Ising model on the bcc lattice, with J₁, J₂, J₃, J₄, J₅ and J₆

The infinite bcc lattice consists of the integer points (x, y, z) with all three coordinates even or all odd, with metric R² = x² + y² + z². Each site has a spin σ = ±1, and H = Σ J σᵢσⱼ, counting each pair once, with couplings labelled by symmetry class.

class | R² | example | pairs per site
1 | 3 | (0,0,0) to (1,1,1) | 4
2 | 4 | (0,0,0) to (2,0,0) | 3
3 | 8 | (0,0,0) to (2,2,0) | 6
4 | 11 | (0,0,0) to (3,1,1) | 12
5 | 12 | (0,0,0) to (2,2,2) | 4
6 | 16 | (0,0,0) to (4,0,0) | 3

Bound the ground-state energy per site, E₀, for (J₁, J₂, J₃, J₄, J₅, J₆) = (−3, −1, −1, −1, 1, 1), (3, 2, −1, −1, 1, 1), (5, 1, 2, −1, −1, −1) and (−10, 4, 3, 1, 1, −1).

With spatial averages C = ⟨σᵢσⱼ⟩, the energy per site is E = 4J₁C₁ + 3J₂C₂ + 6J₃C₃ + 12J₄C₄ + 4J₅C₅ + 3J₆C₆. An inequality that holds in every state of a small cluster can be averaged over all the cluster's symmetry images. That makes it a linear constraint on these moments in any configuration, periodic or not. Below, a, b, c, … are the values on a cluster's sites, in order, and brackets give the classes of their pairs. Each step adds a constraint that the last optimum violates, and minimizes E again. The steps were picked from a wider search, with the final certificate known.

For (−3, −1, −1, −1, 1, 1), E = −12C₁ − 3C₂ − 6C₃ − 12C₄ + 4C₅ + 3C₆. Term by term, E ≥ −40 at the moments (C₁, C₂, C₃, C₄, C₅, C₆) = (1, 1, 1, 1, −1, −1).
On the triangle a (1,3,−1), b (0,0,0), c (3,1,1) [ab, bc in class 4; ac in 5], ⟨(a−b+c)²⟩ = 3 − 4C₄ + 2C₅ ≥ 1, as the sum is odd, so L₁ = 1 − 2C₄ + C₅ ≥ 0. It was −2 at the last optimum; now linear programming gives E ≥ −32 at (1, 1, 1, 1, 1, −1).
On the triangle a (−2,0,0), b (2,0,0), c (0,2,2) [ac, bc in 5; ab in 6], (a+b−c)² ≥ 1 gives L₂ = 1 − 2C₅ + C₆ ≥ 0. It was −2; now E ≥ −30 at (1, 1, 1, 1/2, 0, −1).
On (−2,0,0), (0,2,0), (1,1,1) [bc in 1; ab in 3; ac in 4], (a−b+c)² ≥ 1 gives L₃ = 1 − C₁ − C₃ + C₄ ≥ 0. It was −1/2; now E ≥ −27 at (1, 1, 1/2, 1/2, 0, −1).
On (0,0,0), (2,0,0), (0,2,0) [ab, ac in 2; bc in 3], (b+c−a)² ≥ 1 gives L₄ = 1 − 2C₂ + C₃ ≥ 0. It was −1/2; now E ≥ −105/4 at (1, 3/4, 1/2, 1/2, 0, −1).
On (0,0,0), (2,0,0), (1,1,1) [ac, bc in 1; ab in 2], (a+b−c)² ≥ 1 gives L₅ = 1 − 2C₁ + C₂ ≥ 0. It was −1/4; now E ≥ −26 at (1, 1, 1, 1, 1, 1).
The certificate is E + 26 = 10L₁ + 3L₂ + 8L₃ + 2L₄ + L₅ + 2(1 − C₁), in which no term is negative. From above, a search of periodic cells suggests σ = +1 everywhere. Per cell 0 of 4, 0 of 3, 0 of 6, 0 of 12, 0 of 4 and 0 of 3 pairs are antiparallel, which matches the optimum, so E₀ = −26.
Relative to the ordering energy (a uniformly random configuration’s energy minus this one’s), 26, the gap went 54%, 23%, 15%, 3.8%, 0.96%, 0, and dropping one constraint reopens it to 54% (L₁), 23% (L₂), 15% (L₃), 3.8% (L₄) or 0.96% (L₅). As C₅ = 1 + L₁ + 2L₃ + 2L₄ + 4L₅ − 10(1 − C₁), and C₅ ≤ 1 always, any configuration within ε of E₀ has 1 − 5ε ≤ C₅ ≤ 1.

For (3, 2, −1, −1, 1, 1), E = 12C₁ + 6C₂ − 6C₃ − 12C₄ + 4C₅ + 3C₆. With L₁ to L₅, E ≥ −33 at (−1, −1, 1, 1/2, 0, −1).
On the sites of L₃, (b+c−a)² ≥ 1 gives L₆ = 1 + C₁ − C₃ − C₄ ≥ 0. It was −3/2; now E ≥ −25 at (−1, −1, 0, 0, −1, −1).
On (−2,0,0), (0,0,0), (2,0,0) [ab, bc in 2; ac in 6], (a+b+c)² ≥ 1 gives L₇ = 1 + 2C₂ + C₆ ≥ 0. It was −2; now E ≥ −19 at (−1, −1, 0, 0, −1, 1).
On (0,0,0), (1,1,1), (2,2,2) [ab, bc in 1; ac in 5], (a+b+c)² ≥ 1 gives L₈ = 1 + 2C₁ + C₅ ≥ 0. It was −2; now E ≥ −17 at (−1, −1, −1, 1, 1, 1).
On (0,0,0), (0,2,0), (3,1,1) [ab in 2; ac, bc in 4], (a+b−c)² ≥ 1 gives L₉ = 1 + C₂ − 2C₄ ≥ 0. It was −2; now E ≥ −15 at (−1/2, 0, 0, 1/2, 0, −1).
On a (3,1,−1), b (0,0,0), c (2,0,0), d (0,2,0), e (3,1,1) [ac, ce in 1; ae, bc, bd in 2; cd in 3; ab, ad, be, de in 4], ⟨(a−b+c−d+e)²⟩ = 5 + 4C₁ + 2C₂ − 2C₃ − 8C₄ ≥ 1, so L₁₀ = 2 + 2C₁ + C₂ − C₃ − 4C₄ ≥ 0. It was −1; now E ≥ −14 at (−1/4, 0, 1/2, 1/4, −1/2, −1).
On the sites of L₂, (a+b+c)² ≥ 1 gives L₁₁ = 1 + 2C₅ + C₆ ≥ 0. It was −1; now E ≥ −13 at (−1/2, 0, 1/3, 1/6, 0, −1).
The certificate is E + 13 = 4L₆ + 2L₇ + 2L₈ + 2L₁₀ + L₁₁. Take σ = −1 only where x + y + z ≡ 0, 1 mod 4 (4-site cell, B32 order). Per cell 8 of 16, 12 of 12, 0 of 24, 24 of 48, 16 of 16 and 0 of 12 pairs are antiparallel, and the moments are (0, −1, 1, 0, −1, 1), so E₀ = −13.
Relative to the ordering energy, 13, the gap went 154%, 92%, 46%, 31%, 15%, 7.7%, 0, and dropping one constraint reopens it to 15% (L₆), 31% (L₇), 31% (L₈), 15% (L₁₀) or 7.7% (L₁₁). The simpler choice of σ = −1 only where x ≡ 0 mod 2 (2-site cell, B2 order) has moments (−1, 1, 1, −1, 1, 1), so the certificate's nonzero terms are L₇ = 4, L₁₀ = 4 and L₁₁ = 4, and it lies 2·4 + 2·4 + 4 = 20 above the lower bound.

For (5, 1, 2, −1, −1, −1), E = 20C₁ + 3C₂ + 12C₃ − 12C₄ − 4C₅ − 3C₆. With L₁ to L₁₁, E ≥ −42 at (−1, −1, −1, 0, 1, 1).
On a (−1,−1,−1), b (2,0,0), c (0,2,0), d (1,1,1), e (0,0,2) [bd, cd, de in 1; bc, be, ce in 3; ab, ac, ae in 4; ad in 5], ⟨(b+c+d+e−a)²⟩ = 5 + 6C₁ + 6C₃ − 6C₄ − 2C₅ ≥ 1, so L₁₂ = 2 + 3C₁ + 3C₃ − 3C₄ − C₅ ≥ 0. It was −5; now E ≥ −22 at (−1, −1, −1/3, −1, 1, 1).
On a (0,0,0), b (2,0,0), c (0,2,0), d (2,2,0), e (1,1,1) [ae, be, ce, de in 1; ab, ac, bd, cd in 2; ad, bc in 3], ⟨(a+b+c+d+e)²⟩ = 5 + 8C₁ + 8C₂ + 4C₃ ≥ 1, so L₁₃ = 1 + 2C₁ + 2C₂ + C₃ ≥ 0. It was −10/3; now E ≥ −18 at (−1, 1/3, 1/3, −1/3, 1, 1).
On a (−1,−1,−1), b (−2,0,0), c (2,0,0), d (0,2,0), e (1,1,1) [ab, ce, de in 1; bd, cd in 3; ac, ad, be in 4; ae in 5; bc in 6], ⟨(c+d+e−a−b)²⟩ = 5 + 6C₁ − 6C₄ − 2C₅ − 2C₆ ≥ 1, so L₁₄ = 2 + 3C₁ − 3C₄ − C₅ − C₆ ≥ 0. It was −2; now E ≥ −46/3 at (−2/3, 1/3, −1/3, −4/9, 1/3, 1).
On the centred tetrahedron a (0,0,0), b (2,2,0), c (1,1,1), d (2,0,2), e (0,2,2) [ac, bc, cd, ce in 1; ab, ad, ae, bd, be, de in 3], ⟨(a+b+c+d+e)²⟩ = 5 + 8C₁ + 12C₃ ≥ 1, so L₁₅ = 1 + 2C₁ + 3C₃ ≥ 0. It was −4/3; now E ≥ −12 at (−2/3, 1/9, 1/9, 0, 1/3, −1/3).
The certificate is E + 12 = L₁₂ + (3/2)L₁₃ + 3L₁₄ + (5/2)L₁₅. Take σ = −1 only where x − z ≡ 0 mod 4 (2-site cell). Per cell 4 of 8, 4 of 6, 8 of 12, 12 of 24, 0 of 8 and 0 of 6 pairs are antiparallel, and the moments are (0, −1/3, −1/3, 0, 1, 1), so E₀ = −12.
Relative to the ordering energy, 12, the gap went 250%, 83%, 50%, 28%, 0, and dropping one constraint reopens it to 6.7% (L₁₂), 17% (L₁₃), 50% (L₁₄) or 28% (L₁₅). The simpler choice of σ = +1 everywhere has moments (1, 1, 1, 1, 1, 1), so the certificate's nonzero terms are L₁₂ = 4, L₁₃ = 6 and L₁₅ = 6, and it lies 4 + (3/2)·6 + (5/2)·6 = 28 above the lower bound.

For (−10, 4, 3, 1, 1, −1), E = −40C₁ + 12C₂ + 18C₃ + 12C₄ + 4C₅ − 3C₆. With L₁ to L₁₅, E ≥ −53 at (4/7, 1/7, −5/7, −1, −1, 1).
On (0,0,0), (2,2,0), (1,1,1) [ac, bc in 1; ab in 3], (a+b−c)² ≥ 1 gives L₁₆ = 1 − 2C₁ + C₃ ≥ 0. It was −6/7; now E ≥ −44 at (1/4, −1/2, −1/2, −1, −1, 1).
On the sites of L₁, (a+b+c)² ≥ 1 gives L₁₇ = 1 + 2C₄ + C₅ ≥ 0. It was −2; now E ≥ −36 at (1/4, −1/2, −1/2, −1, 1, 1).
On (0,0,0), (4,0,0), (1,1,1) [ac in 1; bc in 4; ab in 6], (b+c−a)² ≥ 1 gives L₁₈ = 1 − C₁ + C₄ − C₆ ≥ 0. It was −5/4; now E ≥ −32 at (1/4, −1/2, −1/2, −3/4, 1/2, 0).
On (2,0,0), (0,2,0), (0,0,2) [all pairs in class 3], (a+b+c)² ≥ 1 gives L₁₉ = 1 + 3C₃ ≥ 0. It was −1/2; now E ≥ −451/15 at (1/3, −1/3, −1/3, −11/15, 7/15, −1/15).
On (0,0,0), (3,1,1), (1,3,1) [bc in 3; ab, ac in 4], (a+b+c)² ≥ 1 gives L₂₀ = 1 + C₃ + 2C₄ ≥ 0. It was −4/5; now E ≥ −89/3 at (1/3, −1/3, −1/3, −1/3, −1/3, 1/3).
On the sites of L₁₅, ⟨(a+b−c+d+e)²⟩ = 5 − 8C₁ + 12C₃ ≥ 1, so L₂₁ = 1 − 2C₁ + 3C₃ ≥ 0. It was −2/3; now E ≥ −26 at (1/2, 0, 0, −1/2, 0, 0).
On a (1,1,−1), b (0,0,0), c (2,0,0), d (0,2,0), e (2,2,0), f (1,1,1), g (1,1,3) [ab, ac, ad, ae, bf, cf, df, ef in 1; af, bc, bd, ce, de, fg in 2; be, cd in 3; bg, cg, dg, eg in 4; ag in 6], ⟨(b+c+d+e+g−a−f)²⟩ = 7 − 16C₁ + 8C₂ + 4C₃ + 8C₄ − 2C₆ ≥ 1, so L₂₂ = 3 − 8C₁ + 4C₂ + 2C₃ + 4C₄ − C₆ ≥ 0. It was −3; now E ≥ −101/5 at (1/2, 3/10, 0, 1/10, −4/5, 3/5).
On the sites of L₈, (a−b+c)² ≥ 1 gives L₂₃ = 1 − 2C₁ + C₅ ≥ 0. It was −4/5; now E ≥ −17 at (1/2, 0, 0, 0, 0, −1).
The certificate is E + 17 = 4L₂₁ + 3L₂₂ + 4L₂₃. Take σ = −1 only where x − z ≡ 0, 2 mod 8 (4-site cell). Per cell 4 of 16, 4 of 12, 12 of 24, 28 of 48, 8 of 16 and 8 of 12 pairs are antiparallel, and the moments are (1/2, 1/3, 0, −1/6, 0, −1/3), so E₀ = −17.
Relative to the ordering energy, 17, the gap went 212%, 159%, 112%, 88%, 77%, 75%, 53%, 19%, 0, and dropping one constraint reopens it to 16% (L₂₁), 53% (L₂₂) or 19% (L₂₃). The simpler choice of σ = −1 only where x − z ≡ 0 mod 4 (2-site cell) has moments (0, −1/3, −1/3, 0, 1, 1), so the certificate's nonzero term is L₂₃ = 2, and it lies 4·2 = 8 above the lower bound.

The searches whose results were kept took 2 s.